Weighted clusters for the spin-1/2 Heisenberg model on the J₁–J₂ pyrochlore lattice, J = (1, 0.4)

Spins 1/2 sit on the infinite J₁–J₂ pyrochlore lattice. Its 3D cell has four sites (A1 to A4), and A2(0,0,1) is A2 shifted by (0,0,1) cells. Each cell's 36 bonds form two symmetry classes:
class 1, J₁ = 1: A1–A2, A1–A2(0,0,1), A1–A3, A1–A3(1,0,0), A1–A4, A1–A4(0,1,0), A2–A3(1,0,0), A2–A3(0,0,−1), A2–A4(0,1,0), A2–A4(0,0,−1), A3–A4, A3–A4(−1,1,0) (first neighbours, making a connected net)
class 2, J₂ = 0.4: A1–A2(−1,0,0), A1–A2(0,−1,0), A1–A2(1,0,1), A1–A2(0,1,1), A1–A3(0,1,0), A1–A3(0,0,−1), A1–A3(1,−1,0), A1–A3(1,0,1), A1–A4(1,0,0), A1–A4(0,0,−1), A1–A4(−1,1,0), A1–A4(0,1,1), A2–A3, A2–A3(0,1,0), A2–A3(1,0,−1), A2–A3(1,−1,−1), A2–A4, A2–A4(1,0,0), A2–A4(0,1,−1), A2–A4(−1,1,−1), A3–A4(−1,0,0), A3–A4(0,1,0), A3–A4(−1,0,−1), A3–A4(0,1,1) (second neighbours, making a connected net)
H = Σ J Sᵢ·Sⱼ counts each bond once, with ħ = 1. Bound the ground-state energy per site, e.

Bounds are rounded outwards (lower ones down, upper ones up). Gaps and percentages come from the printed numbers.

Let c₁, c₂ be the means of ⟨S·S⟩ over each class. Then e = 3c₁ + 2.4 c₂. Adding angular momenta shows 3c₂ ≥ −3/4 on a triangle (A1, A2(−1,0,0), A3(0,0,−1)) and 12c₁ + 6c₂ ≥ −3 on a complete multipartite graph of 1 + 2 + 2 + 2 sites (A1, A2, A2(0,0,1), A3, A3(1,0,0), A4, A4(0,1,0)). Multiplying by 0.3 and 0.25 and summing gives e ≥ −0.9750.

Any state bounds e from above. These repeat a unit along the given cell vectors, perhaps with commuting or disjoint gates on top, so that interval arithmetic can evaluate them on the infinite lattice.
optimized unit | repeated by | e ≤
four unentangled spins | (1,0,0) (0,1,0) (0,0,1) | −0.45 + 10⁻⁶
four spins with 36 commuting gates exp(−iθSᶻSᶻ), one a bond, in local axes | (1,0,0) (0,1,0) (0,0,1) | −0.5767
one 16-site cluster | (1,1,1) (1,0,2) (1,−1,−1) | −0.5427
one 16-site cluster joined by four 4-site gates | (1,0,2) (1,0,0) (1,−2,0) | −0.5820

For Anderson's cluster bound, spread one cell's total couplings, 12 for c₁ and 9.6 for c₂, over the matching terms in a cluster, to make an operator W. Averaged over its symmetry copies, ⟨W⟩ = 4e in the ground state, so e ≥ λ/4 for its lowest eigenvalue λ. The weights can be tuned, and other terms added with weights that cancel over equivalent places, since neither changes that average. These are six of 50 clusters tried with tuned weights, each the best trade-off of bound and simplicity in its size range, except V, picked as a weaker contrast:
I, a triangle with two of its 33 neighbours: A1, A2, A4, A3, A3(1,0,0)
II, a tetrahedron with four of its 37 neighbours: A1, A2, A3, A4, A3(1,0,0), A4(0,1,0), A3(0,1,0), A4(1,0,0)
III, A1 with ten of its 18 neighbours: A1, A2, A3, A4, A2(0,0,1), A3(1,0,0), A4(0,1,0), A3(0,0,−1), A4(0,0,−1), A2(−1,0,0), A2(0,−1,0)
IV, A1 with twelve of its 18 neighbours: A1, A2, A3, A4, A2(0,0,1), A3(1,0,0), A4(0,1,0), A3(0,0,−1), A4(0,0,−1), A2(−1,0,0), A2(0,−1,0), A3(1,−1,0), A4(−1,1,0)
V, a class-1 triangle with ten of its 31 neighbours: A1, A2, A4(0,1,0), A3(1,0,0), A1(1,0,0), A4(1,0,0), A2(1,0,1), A4, A1(0,1,0), A1(0,0,−1), A2(0,0,1), A4(0,0,−1), A2(0,1,1)
VI, a class-1 tetrahedron with twelve of its 36 neighbours: A1, A2, A3(1,0,0), A4(0,1,0), A3, A4, A1(1,0,0), A1(0,1,0), A1(0,0,−1), A2(0,0,1), A3(0,1,0), A3(0,0,−1), A4(1,0,0), A4(0,0,−1), A2(1,0,1), A2(0,1,1)

The table has certified lower bounds on e, with the number of free weights in brackets. The gap is from a row's best bound to the best trial state's energy, relative to that energy's magnitude, 0.5820.
cluster | sites | bonds by class | equal weights | tuned weights | added pair terms | added four-site terms | gap | seconds
I | 5 | 6+3 | −1.2106 | −1.1194 (3) | none free | −1.0699 (4) | 84% | <0.1
II | 8 | 11+8 | −1.1705 | −0.8976 (9) | −0.8920 (10) | −0.8226 (43) | 41% | 0.3
III | 11 | 17+16 | −0.9797 | −0.7789 (17) | −0.7733 (25) | not run | 33% | 0.9
IV | 13 | 21+20 | −0.9214 | −0.7307 (21) | −0.7271 (35) | not run | 25% | 4
V | 13 | 21+18 | −0.9011 | −0.7402 (7) | −0.7364 (10) | not run | 27% | 2
VI | 16 | 30+24 | −0.7913 | −0.7058 (2) | none free | not run | 21% | 16
On VI, tuned weights close 41% of the gap from −0.7913 and added pair terms none.

Number the sites of VI from 1 to 16. Each row's terms share its weight evenly.
for | terms | equal weight | mean in a ground state of that W | tuned weight
c₁ | 1–2, 1–3, 1–4, 2–3, 2–4, 3–4 | 2.4 | −0.065 | 6.29
c₁ | 1–5, 1–6, 1–10, 2–9, 2–12, 2–14, 3–7, 3–13, 3–15, 4–8, 4–11, 4–16 | 4.8 | −0.056 | 4.31
c₁ | 5–6, 5–10, 6–10, 7–13, 7–15, 8–11, 8–16, 9–12, 9–14, 11–16, 12–14, 13–15 | 4.8 | −0.239 | 1.4
c₂ | 1–11, 1–12, 1–13, 1–14, 1–15, 1–16, 2–5, 2–6, 2–7, 2–8, 2–11, 2–13, 3–6, 3–8, 3–9, 3–10, 3–14, 3–16, 4–5, 4–7, 4–9, 4–10, 4–12, 4–15 | 9.6 | −0.166 | 9.6
Equal weights let c₁ be −0.239 on 5–6 but −0.056 on the equivalent 1–5. Tuning gives these two terms the weights 0.12 and 0.36, and both means become −0.089 in a mixture of the tuned W's lowest states. For total Sᶻ = 0, 1, 2, 3, 4, W's lowest levels are −2.8234, −2.8221, −2.8221, −2.8221, −2.8221, and no other sector goes below the least of them. With these rounded weights, interval Cholesky factorization proves W ≥ −2.8234, so e ≥ −0.7059. The table's −0.7058 comes from a separate certificate, with the weights tuned to seven decimals.

The best lower bound is the table's entry for VI with tuned weights, whose certificate isn't printed. So −0.7058 ≤ e ≤ −0.5820, which is 0.1320 to 0.2558 below the unentangled state's −0.45.
uncertified mean | optimum of cluster VI | best trial state | difference × coefficient in e
c₁ | −0.0892 | −0.1393 | −0.1503
c₂ | −0.1825 | −0.0684 | 0.2738
The last column adds up to 0.1235, which differs from cluster VI's gap of 0.1238 owing to rounding.

Retuning cluster IV, without added terms, at other values of J₂ gives these bounds, beside its uncertified means:
J₂ | e ≥ | c₁ | c₂
−0.2 | −0.6696 | −0.18 | 0.10
0.2 | −0.5965 | −0.17 | −0.07
0.6 | −0.9389 | −0.08 | −0.19
0.8 | −1.1791 | −0.06 | −0.21
1.2 | −1.6912 | −0.04 | −0.22
Used as a trial state at another J₂, the original ground state has energy e + (6c₂)(J₂ − 0.4), which can't be below that row's bound. Since e ≤ −0.5820, J₂ = 1.2 gives c₂ ≥ (−1.6912 + 0.5820)/4.8 ≥ −0.232 and J₂ = 0.2 gives c₂ ≤ (−0.5965 + 0.5820)/(−1.2) ≤ 0.013.